Sharing out the kinetic energy in H₁₂¹¹⁺ as a staggered pentagonal dumbbell

Nucleus 1 (charge 1) is at (0,0,0.4); nucleus 2 (charge 1) is at (0,0,−0.4); nuclei 3–7 (charge 1) are at height z = 0.8, 0.85 from the z axis, at azimuths 0°, 72°, …, 288°; nuclei 8–12 (charge 1) are at height z = −0.8, 0.85 from the z axis, at azimuths 36°, 108°, …, 324°. They are held fixed. An electron in ℝ³, at distances r₁, …, r₁₂ from them, has H = −½Δ − 1/r₁ − … − 1/r₁₂ in atomic units. How well do fragments of fewer than 12 nuclei bound its ground energy E from below?

Bounds are rounded outwards (lower ones down, upper ones up). Gaps, and the percentages of them closed, come from the printed bounds.

The point group D₅d makes the sites within {1,2} and {3–12} equivalent. The distances are
site | to 1,2 | to 3–12
1 | 0.8 | 0.939 (×5), 1.47 (×5)
3 | 0.939, 1.47 | 0.999 (×2), 1.62 (×2), 1.68 (×2), 2.11 (×2), 2.33

If H is an average of Hamiltonians with charges on fewer sites, E is at least the average of their ground energies, since H's ground state is a trial state for each of these fragments. If each fragment's weight is shared among its images under D₅d, it's enough to match the total charges 2 on {1,2} and 10 on {3–12}. Single atoms do best with charge 12 each and the weights 1/6 and 5/6, which gives E ≥ −72. For more sites, a search with linear programs picks weights, and charges in steps of 0.5. Beyond pairs it skips some sets of sites, favouring the most spread out. Pairs are certified in spheroidal coordinates, larger fragments by Birman–Schwinger.

With nearest-neighbour pairs:
−½Δ − 2/r₁ − 10/r₃ (sites 0.939 apart) ≥ −52.14, weight 1
Its images average to H, so E ≥ −52.14.

With all pairs:
−½Δ − 6/r₁ − 6/r₈ (sites 1.47 apart) ≥ −22.13, weight 1/3
−½Δ − 6/r₃ − 6/r₁₀ (sites 2.33 apart) ≥ −20.58, weight 2/3
The charges add up: (1/3)(6) = 2 on {1,2}; (1/3)(6) + (2/3)(12) = 10 on {3–12}. So E ≥ −(1/3)(22.13) − (2/3)(20.58) ≥ −21.10.

With triples:
−½Δ − 4/r₁ − 4/r₈ − 4/r₁₀ (sites 1.47, 1.47, 1.62 apart) ≥ −13.80, weight 1/2
−½Δ − 4/r₃ − 4/r₅ − 4/r₁₁ (sites 1.62, 2.11, 2.11 apart) ≥ −12.61, weight 1/2
The charges add up: (1/2)(4) = 2 on {1,2}; (1/2)(8) + (1/2)(12) = 10 on {3–12}. So E ≥ −(1/2)(13.80) − (1/2)(12.61) ≥ −13.21.

With quadruples:
−½Δ − 2.5/r₁ − 2.5/r₃ − 3/r₈ − 3/r₁₀ (sites 0.939, 1.47, 1.47, 1.68, 2.33, 1.62 apart) ≥ −10.43, weight 4/11
−½Δ − 3/r₁ − 3/r₃ − 3.5/r₈ − 3.5/r₁₀ ≥ −13.06, weight 4/11
−½Δ − 3/r₃ − 3/r₅ − 3/r₁₀ − 3/r₁₂ (sites 1.62, 2.33, 1.68, 1.68, 2.33, 1.62 apart) ≥ −10.02, weight 3/11
The charges add up: (4/11)(2.5) + (4/11)(3) = 2 on {1,2}; (4/11)(8.5) + (4/11)(10) + (3/11)(12) = 10 on {3–12}. So E ≥ −(4/11)(10.43) − (4/11)(13.06) − (3/11)(10.02) ≥ −11.28.

All 12 nuclei together, with 17 Sturmian shells each, give −9.9473 ≤ E ≤ −9.9452 in 2.8 s. Gaps are measured from −9.9452.
fragments | site sets tried | lower | gap/(−E) | previous gap closed | added time
atoms | 2 | −72 | 624% | – | –
nearest-neighbour pairs | 2 | −52.14 | 424% | 32% | 0.5 s
all pairs | 8 | −21.10 | 112% | 74% | 0.5 s
triples | 8 | −13.21 | 33% | 71% | 14 s
quadruples | 10 | −11.28 | 13% | 59% | 22 s

By weight, the chosen pairs are 2.04 apart, against 1.52 over all 66 pairs. Searching again without one pair and its equivalents takes −21.10 to −21.57 for {1,8} and −21.28 for {3,10}. The pair bound lets each fragment choose its own state, with these uncertified moments:
state | ⟨−½Δ⟩ | ⟨1/r⟩ at 1,2 | ⟨1/r⟩ at 3–12
{1,8}, charges 6, 6 | 17.7 | 3.32 | 3.32
{3,10}, charges 6, 6 | 18.0 | – | 3.21
all 12 | 1.7 | 1.56 | 0.856
On average they pay 17.9 of kinetic energy for 39.0 of attraction, where the real state pays 1.7 for 11.6.

The nuclei repel by at least 47.70, so the −21.10 from all pairs, unlike the atoms' bound, puts this geometry above −0.5, the energy of hydrogen and 11 distant bare nuclei.